Envelope bounds from Coulomb and oscillator tangents

(a) A particle in two dimensions has H = −∇² + V with V = 8r² + 2 ln r (ħ²/2m = 1). E(n, ℓ) is the level with n radial nodes and angular momentum ℓ. Enclose E(0, 2), E(0, 4) and E(1, 0).
(b) As in (a), with V = 8r² + 8 ln r.

Bounds are rounded outwards (lower ones down, upper ones up). Percentage gaps come from the rounded numbers as printed.

(a) Here V′ = 16r + 2/r, and
  (r²V′)′ = 48r² + 2 ≥ 0
  (V′/r)′ = −4/r³ ≤ 0
So V is convex in −1/r and concave in r². It lies above each tangent A − Z/r, with levels A − Z²/(2n + 2ℓ + 1)², and below each tangent B + ω²r², with levels B + ω(4n + 2ℓ + 2).

E(0, 2). The best Coulomb contact solves r³V′ = 25/2, near r = 0.908. At r = 7/8, Z = r²V′ = 399/32 and A = V + rV′ = 163/8 + 2 ln(7/8), so E ≥ 163/8 + 2 ln(7/8) − (399/160)² > 13.8. For the oscillator r³V′ = 18 near 1.00. At r = 1, ω² = V′/(2r) = 9 and B = V − rV′/2 = −1, so E ≤ −1 + 6√9 = 17.

E(0, 4). The best Coulomb contact solves r³V′ = 81/2, near r = 1.24. At r = 5/4, Z = r²V′ = 135/4 and A = V + rV′ = 79/2 + 2 ln(5/4), so E ≥ 79/2 + 2 ln(5/4) − (15/4)² > 25.8. For the oscillator r³V′ = 50 near 1.31. At r = 4/3, ω² = V′/(2r) = 137/16 and B = V − rV′/2 = 2 ln(4/3) − 1, so E ≤ 2 ln(4/3) − 1 + 10√(137/16) < 28.9.

E(1, 0). The best Coulomb contact solves r³V′ = 9/2, near r = 0.687. At r = 2/3, Z = r²V′ = 164/27 and A = V + rV′ = 38/3 + 2 ln(2/3), so E ≥ 38/3 + 2 ln(2/3) − (164/81)² > 7.7. For the oscillator r³V′ = 18 near 1.00. At r = 1, ω² = V′/(2r) = 9 and B = V − rV′/2 = −1, so E ≤ −1 + 6√9 = 17.

The bounds, and their gap as a share of the state's kinetic energy, are
level | lower | upper | numerical (uncertified) | kinetic energy (uncertified) | gap
E(0, 2) | 13.8 | 17.0 | 16.82 | 9.00 | 36%
E(0, 4) | 25.8 | 28.9 | 28.73 | 14.7 | 21%
E(1, 0) | 7.7 | 17.0 | 16.34 | 8.99 | 103%

(b) Here V′ = 16r + 8/r, and
  (r²V′)′ = 48r² + 8 ≥ 0
  (V′/r)′ = −16/r³ ≤ 0
So V is convex in −1/r and concave in r².

E(0, 2). The best Coulomb contact solves r³V′ = 25/2, near r = 0.818. At r = 4/5, Z = r²V′ = 1824/125 and A = V + rV′ = 584/25 + 8 ln(4/5), so E ≥ 584/25 + 8 ln(4/5) − (1824/625)² > 13.0. For the oscillator r³V′ = 18 near 0.916. At r = 7/8, ω² = V′/(2r) = 648/49 and B = V − rV′/2 = 8 ln(7/8) − 4, so E ≤ 8 ln(7/8) − 4 + 6√(648/49) < 16.8.

E(0, 4). The best Coulomb contact solves r³V′ = 81/2, near r = 1.17. At r = 6/5, Z = r²V′ = 4656/125 and A = V + rV′ = 1064/25 + 8 ln(6/5), so E ≥ 1064/25 + 8 ln(6/5) − (1552/375)² > 26.8. For the oscillator r³V′ = 50 near 1.24. At r = 5/4, ω² = V′/(2r) = 264/25 and B = V − rV′/2 = 8 ln(5/4) − 4, so E ≤ 8 ln(5/4) − 4 + 10√(264/25) < 30.3.

E(1, 0). The best Coulomb contact solves r³V′ = 9/2, near r = 0.580. At r = 3/5, Z = r²V′ = 1032/125 and A = V + rV′ = 416/25 + 8 ln(3/5), so E ≥ 416/25 + 8 ln(3/5) − (344/125)² > 4.9. For the oscillator r³V′ = 18 near 0.916. At r = 1, ω² = V′/(2r) = 12 and B = V − rV′/2 = −4, so E ≤ −4 + 6√12 = 12√3 − 4 < 16.8.

The bounds, and their gap as a share of the state's kinetic energy, are
level | lower | upper | numerical (uncertified) | kinetic energy (uncertified) | gap
E(0, 2) | 13.0 | 16.8 | 16.00 | 10.7 | 36%
E(0, 4) | 26.8 | 30.3 | 29.85 | 16.3 | 21%
E(1, 0) | 4.9 | 16.8 | 14.20 | 10.6 | 112%